Band bottom of a hexagonal array of quantum dots with plane group p3

A particle in the infinite continuum has H = −∇²/(4π²) + V. The cell is spanned by two unit vectors 120° apart. With centres in fractional coordinates, V = −25 in discs of radius 0.11 centred at (0.2, 0.15), (0.85, 0.05) and (0.95, 0.8); V = −12 in discs of radius 0.07 centred at (0, 1/2), (1/2, 0) and (1/2, 1/2); and V = 0 elsewhere. Bound its least energy E₀.

Bounds are rounded outwards (lower ones down, upper ones up), and each term in a sum's upper bound is rounded up. Percentage widths come from the printed numbers.

The discs fill f = 3×π×0.11²/(√3/2) ≈ 0.13168 and 3×π×0.07²/(√3/2) ≈ 0.05333 of the cell. So ⟨V⟩ ≈ −3.932, its variance is σ² ≈ 74.52, and −25 ≤ E₀ ≤ −3.93. Wave vectors are listed in the reciprocal basis, so exp(2πi G·r) is periodic for integers G = (h, j), and |G|² = (4/3)[h² + hj + j²]. The ground state is periodic, and every wave but the constant has kinetic energy t = |G|² ≥ 4/3. Temple's bound fails, since 4/3 − 25 doesn't exceed ⟨V⟩. Capping all those t at 4/3 lowers H to 4/3 + V minus 4/3 times the projector on the constant. So E is a lower bound if 4/3 + V − E is positive, with harmonic mean at least 4/3. At E = −23.86 that mean is 1/(0.13168/(4/3 − 1.14) + 0.05333/(4/3 + 11.86) + 0.81499/(4/3 + 23.86)) ≈ 1.394.

The Fourier coefficients are V(G) = Σ V f F S, where F = 2J₁(x)/x at x = 2π|G| × radius, and S is the mean of exp(−2πi G·r) over the centres. Let w sum |V(G)|² over a set of equivalent G, so that by Parseval the w total σ². Off the constant, H ≥ t − 25, so by the Schur complement any E below −71/3 with Σ w/(t − 25 − E) ≤ ⟨V⟩ − E is a lower bound. Try E = −24.77, with F and w calculated from unrounded values:

G | count | t | x | F | S | w | w/(t − 0.23) ≤
(1, 0) | 6 | 4/3 | 0.80, 0.51 | 0.922, 0.968 | 0.616 + 0.056i, −0.333 | 16.786 | 15.214
(1, 1) | 6 | 4 | 1.38, 0.88 | 0.779, 0.906 | 0.074 + 0.260i, −0.333 | 2.662 | 0.707
(2, 0) | 6 | 16/3 | 1.60, 1.02 | 0.714, 0.876 | −0.103 + 0.317i, 1 | 3.9380 | 0.772
(1, 2) | 6 | 28/3 | 2.11, 1.34 | 0.537, 0.791 | −0.333 + 0.206i, −0.333 | 4.2442 | 0.467
(2, 1) | 6 | 28/3 | 2.11, 1.34 | 0.537, 0.791 | −0.420 + 0.753i, −0.333 | 15.631 | 1.718
(3, 0) | 6 | 12 | 2.39, 1.52 | 0.436, 0.737 | −0.391 + 0.569i, −0.333 | 7.0768 | 0.602
(2, 2) | 6 | 16 | 2.76, 1.76 | 0.305, 0.660 | −0.333 + 0.634i, 1 | 2.474 | 0.157
(1, 3) | 6 | 52/3 | 2.88, 1.83 | 0.266, 0.636 | −0.059, −0.333 | 0.2096 | 0.013
(3, 1) | 6 | 52/3 | 2.88, 1.83 | 0.266, 0.636 | −0.466 + 0.799i, −0.333 | 4.7217 | 0.277

The remaining 16.777, or 23% of σ², has t ≥ 64/3 and adds at most 0.795. The total, 20.722, is under ⟨V⟩ − E ≥ 20.838, so E₀ ≥ −24.77, which is worse than −23.86.

Now keep all waves below t = Λ, and write [g] for a function's matrix in them. Schur's bound subtracts ([V²] − [V]²)/(Λ − 25 − E) from [V]. Capping the kinetic energy at Λ replaces [V] by [1/(Λ + V − E)]⁻¹ − Λ + E, since a positive g is at least [1/g]⁻¹. Either way, E is a lower bound if t plus that matrix has no eigenvalue below E.

waves | Λ | Ritz (upper) | Schur | capped | width/(⟨V⟩ − E₀) | time
1 | 4/3 | −3.93 | −26.91 | −23.86 | 141% | 4 ms
7 | 4 | −9.35 | −28.78 | −22.37 | 92% | 6 ms
19 | 28/3 | −12.34 | −26.15 | −20.09 | 55% | 6 ms
73 | 28 | −17.77 | −19.05 | −18.49 | 5.1% | 16 ms
199 | 76 | −17.96 | −18.21 | −18.16 | 1.4% | 0.1 s
595 | 676/3 | −18.022 | −18.062 | −18.059 | 0.26% | 1.8 s

So −18.059 ≤ E₀ ≤ −18.022. From 73 waves on, the width falls about as Λ^−1.4. The Ritz state has kinetic energy 4.9, and 92% and 0.00024% of its weight in the two sets of discs, which fill 13% and 5.3%.

Second-order perturbation theory has Σw/t ≈ 12.5895 + 0.6655 + 0.7384 + 0.4547 + 1.6748 + 0.5897 + 0.1546 + 0.0121 + 0.2724, plus at most 0.787. Its energy, in [−21.88, −21.08], is provably too low.

At other strengths:

V scaled by | ⟨V⟩ | capped, one wave | E₀ from 199 waves
−1 | 3.93 | 0.23 | [0.894, 0.911]
0.25 | −0.98 | −5.14 | [−2.594, −2.573]
1 | −3.93 | −23.86 | [−18.16, −17.96]
4 | −15.73 | −98.85 | [−91.28, −90.38]